A particle in a polyiamond of 34 triangles

·· ·· ·· ·· ▲A ·· ·· ·· ·· ··
·· ·· ▼B ▲C ▼D ▲E ▼F ▲G ▼H ▲I
▲J ▼K ▲L ▼M ▲N ▼O ▲P ▼Q ▲R ▼S
▼T ▲U ▼V ▲W ▼X ▲Y ▼Z ▲a ▼b ··
·· ▼c ·· ▼d ▲e ▼f ▲g ▼h ·· ··

These equilateral triangles of side 1 are joined along their common edges. Bound the lowest eigenvalue λ₁ of the continuum −∇² with hard walls. Then enclose the next levels.

Bounds are rounded outwards (lower ones down, upper ones up), and the tabulated levels μ are rounded down. Gaps and ratios come from the printed bounds.

The area is 17√3/2, so Faber–Krahn gives λ₁ ≥ 1.234. Along the three lattice directions, chord lengths ℓ are at most (5, 4, 4) in M, N, O, P, X, Y, Z and a; (4, 4, 4) in C, D and E; (5, 4, 3) in L, Q, R, V, W and b. Each chord costs at least π²/ℓ², |∇ψ|² is 2/3 of the three squared derivatives' sum, and no triangle, listed or not, has a smaller Σ1/ℓ² than the first, so λ₁ ≥ (2π²/3)(1/25 + 1/16 + 1/16) ≥ 1.085.

Crouzeix–Raviart functions are linear on each triangle and match only at edge midpoints. Their lowest level μ obeys μu = 16u − 4s, where s sums u over the other edges of an edge's two triangles. By Collatz–Wielandt, the largest s/u for any positive u on the 42 inner edges bounds μ from below:

edge | u | s | s/u ≤
AD | 27 | 47 + 52 = 99 | 3.667
BC | 30 | 47 + 62 = 109 | 3.634
CD | 47 | 27 + 30 + 62 + 52 = 171 | 3.639
CM | 62 | 30 + 47 + 65 + 84 = 226 | 3.646
DE | 52 | 27 + 47 + 43 + 74 = 191 | 3.674
EF | 43 | 52 + 74 + 31 = 157 | 3.652
EO | 74 | 52 + 43 + 91 + 86 = 272 | 3.676
FG | 31 | 43 + 24 + 47 = 114 | 3.678
GH | 24 | 31 + 47 + 9 = 87 | 3.625
GQ | 47 | 31 + 24 + 71 + 46 = 172 | 3.660
HI | 9 | 24 + 9 = 33 | 3.667
IS | 9 | 9 + 23 = 32 | 3.556
JK | 13 | 9 + 37 = 46 | 3.539
JT | 9 | 13 + 18 = 31 | 3.445
KL | 37 | 13 + 65 + 55 = 133 | 3.595
LM | 65 | 62 + 37 + 55 + 84 = 238 | 3.662
LV | 55 | 37 + 65 + 40 + 58 = 200 | 3.637
MN | 84 | 62 + 65 + 91 + 90 = 308 | 3.667
NO | 91 | 74 + 84 + 90 + 86 = 334 | 3.671
NX | 90 | 84 + 91 + 74 + 82 = 331 | 3.678
OP | 86 | 74 + 91 + 71 + 80 = 316 | 3.675
PQ | 71 | 47 + 86 + 80 + 46 = 259 | 3.648
PZ | 80 | 86 + 71 + 77 + 60 = 294 | 3.675
QR | 46 | 47 + 71 + 23 + 28 = 169 | 3.674
RS | 23 | 9 + 46 + 28 = 83 | 3.609
Rb | 28 | 46 + 23 + 33 = 102 | 3.643
TU | 18 | 9 + 40 + 16 = 65 | 3.612
UV | 40 | 55 + 18 + 16 + 58 = 147 | 3.675
Uc | 16 | 18 + 40 = 58 | 3.625
VW | 58 | 55 + 40 + 74 + 42 = 211 | 3.638
WX | 74 | 90 + 58 + 42 + 82 = 272 | 3.676
Wd | 42 | 58 + 74 + 20 = 152 | 3.620
XY | 82 | 90 + 74 + 77 + 60 = 301 | 3.671
YZ | 77 | 80 + 82 + 60 + 60 = 282 | 3.663
Yf | 60 | 82 + 77 + 30 + 30 = 219 | 3.650
Za | 60 | 80 + 77 + 33 + 30 = 220 | 3.667
ab | 33 | 28 + 60 + 30 = 118 | 3.576
ah | 30 | 60 + 33 + 17 = 110 | 3.667
de | 20 | 42 + 30 = 72 | 3.600
ef | 30 | 60 + 20 + 30 = 110 | 3.667
fg | 30 | 60 + 30 + 17 = 107 | 3.567
gh | 17 | 30 + 30 = 60 | 3.530

So μ ≥ 16 − 4×331/90 = 58/45, from NX. Liu's bound 1/λ₁ ≤ 1/μ + (0.1893h)² allows for what such functions miss on triangles of side h. With h = 1 it gives λ₁ ≥ 1.231. From above, take a continuous piecewise linear ψ with these values on the lattice with h = 1/2, where dots lie on the wall:

                     ·
                   ·   ·
         ·   ·   ·   3   ·   ·   ·   ·   ·
           ·   3   7   8   8   7   5   3   ·
     ·   ·   ·   9  13  15  14  11   7   3   ·
   ·   2   4   9  15  18  19  16  11   5   ·
 ·   1   4   8  14  18  20  18  14   7   ·
   ·   2   4   9  14  17  17  14   8   ·
     ·   1   ·   7  12  13  12   7   ·
       ·   ·   ·   5   7   7   5   ·
         ·       ·   ·   ·   ·   ·

With Σψ² = 5950 and Σψψ′ = 16133 over neighbouring pairs, λ₁ ≤ 32(17850 − 16133)/(17850 + 16133) ≤ 1.617. On finer meshes, the same two methods give:

h | edges | μ | lower | upper | gap/upper | time
1/2 | 186 | 1.462 | 1.443 | 1.608 | 10% | 10 ms
1/4 | 780 | 1.4994 | 1.494 | 1.553 | 3.8% | 20 ms
1/8 | 3192 | 1.5136 | 1.512 | 1.534 | 1.4% | 50 ms
1/16 | 12912 | 1.51918 | 1.5188 | 1.5273 | 0.56% | 1.0 s (also bounding λ₂ to λ₉)

The finest mesh also proves λ₂ ≥ ρ = 3.33. For a normalized trial state u of energy Λ < ρ and a field σ with div σ = −Λu, let η² = ∫|σ − ∇u|². Lehmann–Goerisch gives 1/λ₁ ≤ 1/Λ + ρη²/(Λ²(ρ − Λ)).

degree | triangles | η² | lower | upper Λ | gap/upper | time
2 | 136 | 0.015 | 1.506 | 1.534 | 1.8% | 20 ms
4 | 136 | 0.0038 | 1.5184 | 1.5254 | 0.46% | 20 ms
2 | 232, graded | 0.0021 | 1.5210 | 1.5249 | 0.26% | 10 ms
4 | 328, graded | 1.8×10⁻⁵ | 1.522999 | 1.523033 | 0.0022% | 40 ms

With λ₆ ≥ 7.9 and five trial states of degree 4, the matrix form of the same bound gives:

level | Liu, h = 1/16 | lower | upper | upper over λ₁'s
2 | 3.337 | 3.34989 | 3.35009 | 2.20
3 | 4.128 | 4.13767 | 4.13779 | 2.72
4 | 5.228 | 5.24381 | 5.24412 | 3.44
5 | 6.896 | 6.90997 | 6.91033 | 4.54